Frustrating spins 1/2 on a polyhedron of 4 triangles, 2 quadrilaterals and 4 pentagons

All 12 sites have spin s = 1/2. H = Σ J Sᵢ·Sⱼ over 20 bonds:
J = 1 on 1–2, 1–7, 1–8, 3–9, 4–11, 5–6, 6–7, 6–12, 8–9, 9–10, 10–11, 11–12
J = x on 2–3, 2–5, 3–4, 4–5, 7–8, 7–12, 8–10, 10–12
As x rises from 0, bound the first point x* at which the ground state's total spin changes.

Bounds are rounded outwards (lower ones down, upper ones up), and the intercepts and slopes of the states' lines are rounded up. Percentages come from the printed bounds.

Write H = A + xB. For x ≤ 0, Lieb–Mattis applies to the sublattices {1,6,9,11} and {2,3,4,5,7,8,10,12}, of spins 4×1/2 = 2 and 8×1/2 = 4, so S = 2. Let E be the lowest energy with S = 2, and F that of the other 6 sectors. Certified diagonalization (<0.1 s) gives, at x = 0:
S | multiplets | energy ≥ | slope ⟨B⟩ ≤
0 | 132 | −4.391 | −0.143
1 | 297 | −4.521 | 0.484
2 | 275 | −4.801 | 1.514
3 | 154 | −3.372 | 1.687
4 | 54 | −1.557 | 1.853
5 | 11 | 0.633 | 2.001
The one sector left out has energy ≥ 2.999.

Split B into solvable pieces, with S(…) summing spins:
  S(2,4)·S(3,5) ≥ −1×(1 + 1) = −2
  S(7,10)·S(8,12) ≥ −1×(1 + 1) = −2
So B ≥ −2 − 2 = −4. By Weyl, F ≥ −4.521 − 4x while E's state at x = 0 gives E ≤ −4.8 + 1.514x, so x* ≥ 0.279/5.514 ≥ 0.0505.

E and F are concave, so they lie above their chords and below their states' lines ⟨A⟩ + x⟨B⟩. The spin holds while one of E's lines is under F's chords, and has changed once one of F's lines is under E's chords. A coarse scan first finds the spin changed at x = 0.5, so start there.
x = 0.5: E ≥ −4.13 with line −4.682 + 1.108x, and F ≥ −4.661 (S = 0) with line −3.884 − 1.552x.
  −4.8 + 1.514x minus F's chord is −0.279 at 0 and 0.618 at 0.5, so x* ≥ 0.5×0.279/0.897 ≥ 0.15.
  −3.884 − 1.552x minus E's chord is 0.917 at 0 and −0.53 at 0.5, so x* ≤ 0.5×0.917/1.447 ≤ 0.32.
x = 0.2: E ≥ −4.51 with line −4.788 + 1.395x, and F ≥ −4.442 (S = 1) with line −4.5 + 0.298x.
  [0, 0.2] is safe: at worst, at 0.2, −4.509 < −4.442.
  −4.788 + 1.395x minus F's chord is −0.067 at 0.2 and 0.5705 at 0.5, so x* ≥ 0.2 + 0.3×0.067/0.6375 ≥ 0.231.
  −4.5 + 0.298x minus E's chord is 0.0696 at 0.2 and −0.221 at 0.5, so x* ≤ 0.2 + 0.3×0.0696/0.2906 ≤ 0.272.
x = 0.3: E ≥ −4.374 with line −4.768 + 1.319x, and F ≥ −4.454 (S = 0) with line −4.369 − 0.279x.
  −4.788 + 1.395x minus F's chord is −0.067 at 0.2 and 0.0845 at 0.3, so x* ≥ 0.2 + 0.1×0.067/0.1515 ≥ 0.2442.
  −4.369 − 0.279x minus E's chord is 0.0852 at 0.2 and −0.0787 at 0.3, so x* ≤ 0.2 + 0.1×0.0852/0.1639 ≤ 0.2520.
x = 0.25: E ≥ −4.4403 with line −4.7798 + 1.3586x, and F ≥ −4.4403 (S = 0) with line −4.3766 − 0.2543x.
  −4.7798 + 1.3586x minus F's chord is −0.06608 at 0.2 and 0.00015 at 0.25, so x* ≥ 0.2 + 0.05×0.06608/0.06623 ≥ 0.2498.
  −4.3766 − 0.2543x minus E's chord is 0.000125 at 0.25 and −0.07889 at 0.3, so x* ≤ 0.25 + 0.05×0.000125/0.079015 ≤ 0.2501.

So 0.2498 ≤ x* ≤ 0.2501. The width is 0.12% of the lower end, and Weyl's bound reached 20% of that end. To first order in x, S = 0 would cross at (−4.391 + 4.801)/(1.514 + 0.143) ≈ 0.247. Classical spins start to cant near 0.167. Further diagonalization finds a ground state with S = 0 at x = 0.251, 0.5, 1, 1.5, 2, 3, 5 and 10.